Exact dimer ground states of a spin-1 chain with one dimer per cell

Each cell n ∈ ℤ has spins aₙ and bₙ of length 1 (ħ = 1), in that order. With Tₙ = aₙ + bₙ,

H = D + λV, D = Σₙ 0.5 Tₙ², V = Σₙ [bₙ·Tₙ₊₂ + aₙ₊₁·Tₙ].

Singlets on these dimers have energy 0. Bracket the range −λ₋ ≤ λ ≤ λ₊ in which no state is lower.

Bounds are rounded outwards (lower ones down, upper ones up). Percentages come from the printed bounds.

If C is a spin, or a sum of spins, outside a dimer of total spin T, and has length at most ℓ, then −r T²/2 ≤ C·T ≤ ℓ T²/2, with r = 1 for ℓ = ½ and ℓ + 1 otherwise, the triplet being the worst case. H ≥ 0 as long as each dimer's term in D pays for its terms in λV.

For λ > 0, the terms of V, grouped by dimer, obey (bₙ₋₂ + aₙ₊₁)·Tₙ ≥ −3 Tₙ²/2, so λ₊ ≥ 1/3. H is also the sum of the translates of

0.125 T₁² + 0.125 T₂² + 0.25 T₃² + λ[b₁·T₃ + 0.5 a₂·T₁ + 0.5 a₃·T₂],

which on a₁…b₃ first turns negative at |λ| = 0.3576 for total spin 0, 0.3569 for 1, 0.4823 for 2 and 0.6985 for 3 (and no sooner for any other), so λ₊ ≥ 0.356.

Any state with ⟨λV⟩ < 0 wins once |λ| > ⟨D⟩/|⟨V⟩|. Trial states that gained little or nothing are left out. As a product state that repeats every cell, couple b₁ with a₂ to a singlet, so that ⟨b₁·a₂⟩ = −2. Per cell this has ⟨D⟩ = 2 and ⟨V⟩ = −2, so λ₊ ≤ 1. The best state of a finite run, with singlets elsewhere, gives λ₊ ≤ 0.7277 on a₁…b₃ (total spin 0) and 0.5744 on a₁…b₄ (0). Matrix-product states of bond dimension χ give λ₊ ≤ 0.6666/1.2983 ≤ 0.5135 (χ = 8), 0.46679/0.98103 ≤ 0.4759 (χ = 16) and 0.5160/1.1108 ≤ 0.4646 (χ = 32). The shares printed above for a₁…b₃ are rounded, so its optimized bound below is higher. Sharing each term among its copies in a cluster, equally or optimally, gives these lower bounds on λ₊:

best cluster tried of each length | equal shares | optimized | short of 0.4646 by | time
b₁…b₃ | 0.2499 | 0.318 | 32% | 0.04 s
a₁…b₃ | 0.314 | 0.357 | 23% | 0.09 s
b₁…b₄ | 0.273 | 0.373 | 20% | 0.3 s
a₁…b₄ | 0.350 | 0.374 | 20% | 3 s

So 0.374 ≤ λ₊ ≤ 0.4646. The lower bound comes from the row a₁…b₄, and the upper from the state with χ = 32, by separate certificates that are not printed.

For λ < 0, the terms of −V, grouped by dimer, obey −(bₙ₋₂ + aₙ₊₁)·Tₙ ≥ −2 Tₙ²/2, so λ₋ ≥ 1/2. H is also the sum of the translates of

0.12 T₁² + 0.12 T₂² + 0.26 T₃² + λ[b₁·T₃ + 0.5 a₂·T₁ + 0.5 a₃·T₂],

which on a₁…b₃ first turns negative at |λ| = 0.5614 for total spin 1, 0.5574 for 2, 0.5923 for 3 and 0.6483 for 4 (and no sooner for any other), so λ₋ ≥ 0.557.

As a product state that repeats every cell, point a₁, b₁ up. Per cell this has ⟨D⟩ = 3 and ⟨V⟩ = 4, so λ₋ ≤ 3/4. Matrix-product states give λ₋ ≤ 1.0798/1.6031 ≤ 0.6736 (χ = 8), 0.7664/1.1892 ≤ 0.6445 (χ = 16) and 0.7446/1.1797 ≤ 0.6312 (χ = 32). The shares printed above for a₁…b₃ are rounded, so its optimized bound below is higher. Clusters give these lower bounds on λ₋:

best cluster tried of each length | equal shares | optimized | short of 0.6312 by | time
b₁…b₃ | 0.4999 | 0.511 | 19% | 0.03 s
a₁…b₃ | 0.441 | 0.559 | 11% | 0.05 s
b₁…b₄ | 0.429 | 0.563 | 11% | 0.4 s
a₁…b₄ | 0.460 | 0.571 | 9.5% | 4 s

So 0.571 ≤ λ₋ ≤ 0.6312. The lower bound comes from the row a₁…b₄, and the upper from the state with χ = 32, by separate certificates that are not printed.